Magnetization steps of spins 3/2 on a fan of 6 triangles

All 8 sites have spin s = 3/2. H = Σ J Sᵢ·Sⱼ over 13 bonds:
J = 1 on 1–2, 1–8, 2–3, 2–8, 3–4, 3–8, 4–5, 4–8, 5–6, 5–8, 6–7, 6–8, 7–8
Bound the lowest energy E(S) of each total spin. With M the total Sᶻ, which M are provably the ground state's in H − hM?

Bounds on E(S) are rounded outwards (lower ones down, upper ones up). Gaps, steps and percentages come from the printed numbers.

The polarized state has E(12) = 13×2.25 = 29.25. A magnon Σ uᵢS⁻ᵢ lowers this by ε if εuᵢ = Σⱼ J sⱼ(uᵢ − uⱼ). Here Σⱼ J sⱼ is 3 on {1,7}, 4.5 on {2…6} and 10.5 on {8}, which leads to ε(ε − 12)(ε³ − 12ε² + (171/4)ε − 351/8)(ε³ − 15ε² + (279/4)ε − 783/8) = 0. The largest ε is 12. With each spin split into 2s spins 1/2, magnons are bosons whose hard cores and SᶻSᶻ repulsion (J > 0) only raise the energy, so E(12 − k) ≥ 29.25 − 12k, and ε is the saturation field. A mode with this ε has u = 1 on {1…7} and −7 on {8}.

For S = 9, split H − 8.75M into solvable pieces, whose minima add up to a lower bound. S(A) sums the spins on the sites A, and a ⊗ b → c gives the sizes of two spins and of their sum. M′ is a piece's own M:
  0.85 S₁·S₂ − 2.55M′ is least at 3/2 ⊗ 3/2 → 2: 0.85×(−0.75) − 2.55×2 = −5.7375; likewise S₆·S₇
  0.45 S₂·S₃ − 1.35M′ is least at 3/2 ⊗ 3/2 → 2: 0.45×(−0.75) − 1.35×2 = −3.0375; likewise S₅·S₆
  0.8 S₃·S₄ − 2.4M′ is least at 3/2 ⊗ 3/2 → 2: 0.8×(−0.75) − 2.4×2 = −5.4; likewise S₄·S₅
  0.15 S₂·S(1,3) − 0.7M′ is least at 3/2 ⊗ 3 → 9/2: 0.15×4.5 − 0.7×(9/2) = −2.475; likewise S₆·S(5,7)
  0.05 S₈·S(1,2,4,6) − 0.25M′ is least at 3/2 ⊗ 6 → 9/2: 0.05×(−10.5) − 0.25×(9/2) = −1.65; likewise S₈·S(2,4,6,7)
  0.25 S₈·S(1,2,4,7) − 1.2M′ is least at 3/2 ⊗ 6 → 9/2: 0.25×(−10.5) − 1.2×(9/2) = −8.025; likewise S₈·S(1,4,6,7)
  0.05 S₈·S(1,2,6,7) − 0.05M′ is least at 3/2 ⊗ 6 → 9/2: 0.05×(−10.5) − 0.05×(9/2) = −0.75
  0.2 S₈·S(1,2,3,5,7) − 1.4M′ is least at 3/2 ⊗ 15/2 → 6: 0.2×(−12.75) − 1.4×6 = −10.95; likewise S₈·S(1,3,5,6,7)
  0.2 S(2,3,8)² − M′ is least at spin 3/2: 0.2×3.75 − 1×(3/2) = −0.75; likewise S(5,6,8)²
  0.1 S(3,4,8)² − 0.5M′ is least at spin 3/2: 0.1×3.75 − 0.5×(3/2) = −0.375; likewise S(4,5,8)²
Bonds in several pieces get their full J: 0.85 + 0.15 = 1 on 1–2; 2×0.25 + 2×0.2 + 2×0.05 = 1 on 1–8, 4–8; 0.45 + 0.4 + 0.15 = 1 on 2–3; 0.4 + 0.25 + 0.2 + 3×0.05 = 1 on 2–8; 0.8 + 0.2 = 1 on 3–4; 0.4 + 3×0.2 = 1 on 3–8 (and bonds equivalent by symmetry). The pieces' fields total 2.55 + 2×1.4 + 2×1.2 + 0.7 + 0.25 + 0.05 = 8.75 on 1, 7; 2.55 + 1.4 + 1.35 + 1.2 + 1 + 0.7 + 2×0.25 + 0.05 = 8.75 on 2, 6; 2.4 + 2×1.4 + 1.35 + 1 + 0.7 + 0.5 = 8.75 on 3, 5; 2×2.4 + 2×1.2 + 2×0.5 + 2×0.25 = 8.7 on 4; 2×1.4 + 2×1.2 + 2×1 + 2×0.5 + 2×0.25 + 0.05 = 8.75 on 8. The field missing on single spins costs at most 0.05×(3/2) = 0.075. Subtract the squares' s(s+1) terms, 6.75. The sum is −2×5.7375 − 2×3.0375 − 2×5.4 − 2×2.475 − 2×1.65 − 2×8.025 − 0.75 − 2×10.95 − 2×0.75 − 2×0.375 − 0.075 − 6.75 = −84.375, so at M = S, E(S) ≥ −84.375 + 8.75S.

A moment bound minimizes ⟨H⟩ requiring only ⟨O†O⟩ ≥ 0 for spin polynomials O of a given degree (at degree 3, scalars and vectors on connected sites), and that S² acts as S(S+1) in the moments used. From degree 2 it also uses two facts about a sector's lowest state: ⟨[H, Sᵢ·Sⱼ×Sₖ]⟩ = 0, and ⟨[O, [H, O]]⟩ ≥ 0 for O = Σ c Sᵢ·Sⱼ. At S = 9 the sizes are 16 (<0.1 s), 230 (0.2 s) and 1195 (3 s) moments. Certified bounds on E(S), with the pieces retuned for each S:
S | multiplets | magnons ≥ | pieces ≥ | degree 1 ≥ | degree 2 ≥ | degree 3 ≥ | trial ≤
11 | 7 | 17.250 | 16.107 | −4.449 | 17.249 | 17.249 | 17.250
10 | 28 | 5.250 | 4.434 | −9.419 | 6.249 | 6.249 | 6.251
9 | 84 | −6.750 | −5.492 | −13.709 | −3.751 | −3.751 | −3.749
8 | 202 | −18.750 | −11.583 | −17.369 | −8.093 | −7.954 | −7.952
7 | 406 | −30.750 | −16.371 | −20.434 | −11.757 | −11.565 | −11.545
6 | 700 | −42.750 | −20.174 | −22.925 | −14.802 | −14.581 | −14.541
5 | 1044 | −54.750 | −22.983 | −24.863 | −17.261 | −17.026 | −16.977
4 | 1351 | −66.750 | −25.331 | −26.259 | −19.152 | −18.915 | −18.860
3 | 1505 | −78.750 | −27.319 | −27.127 | −20.490 | −20.263 | −20.209
2 | 1400 | −90.750 | −27.375 | −27.477 | −21.281 | −21.079 | −21.033
1 | 1000 | −102.750 | −27.375 | −27.307 | −21.529 | −21.371 | −21.346
0 | 364 | −114.750 | −27.375 | −26.251 | −21.205 | −21.150 | −21.147

Relative to the spectrum's width, about 29.25 + 21.346 = 50.596, the worst gaps to the trial energies are 185% for magnons (at S = 0), 14% for pieces (at S = 3), 43% for degree 1 (at S = 11), 0.58% for degree 2 (at S = 4) and 0.11% for degree 3 (at S = 4).

M = S is lowest wherever its trial energy − hS is below the lower bound − hS′ of every other spin S′. That proves these steps below saturation:
  M = 1 between h = 0 and −21.079 + 21.346 = 0.267
  M = 2 between h = −21.033 + 21.371 = 0.338 and −20.263 + 21.033 = 0.77
  M = 3 between h = −20.209 + 21.079 = 0.87 and −18.915 + 20.209 = 1.294
  M = 4 between h = −18.86 + 20.263 = 1.403 and −17.026 + 18.86 = 1.834
  M = 5 between h = −16.977 + 18.915 = 1.938 and −14.581 + 16.977 = 2.396
  M = 6 between h = −14.541 + 17.026 = 2.485 and −11.565 + 14.541 = 2.976
  M = 7 between h = −11.545 + 14.581 = 3.036 and −7.954 + 11.545 = 3.591
  M = 8 between h = −7.952 + 11.565 = 3.613 and −3.751 + 7.952 = 4.201
  M = 9 between h = −3.749 + 7.954 = 4.205 and 6.249 + 3.749 = 9.998
  M = 10 between h = 6.251 + 3.751 = 10.002 and 17.25 − 6.251 = 10.999
  M = 11 between h = 17.25 − 6.249 = 11.001 and 29.25 − 17.25 = 12
The widest of these, at 3/4 of the full M, spans 48% of the saturation field. With the upper and lower bounds swapped, the same test shows that S = 0 is never lowest at any h ≥ 0.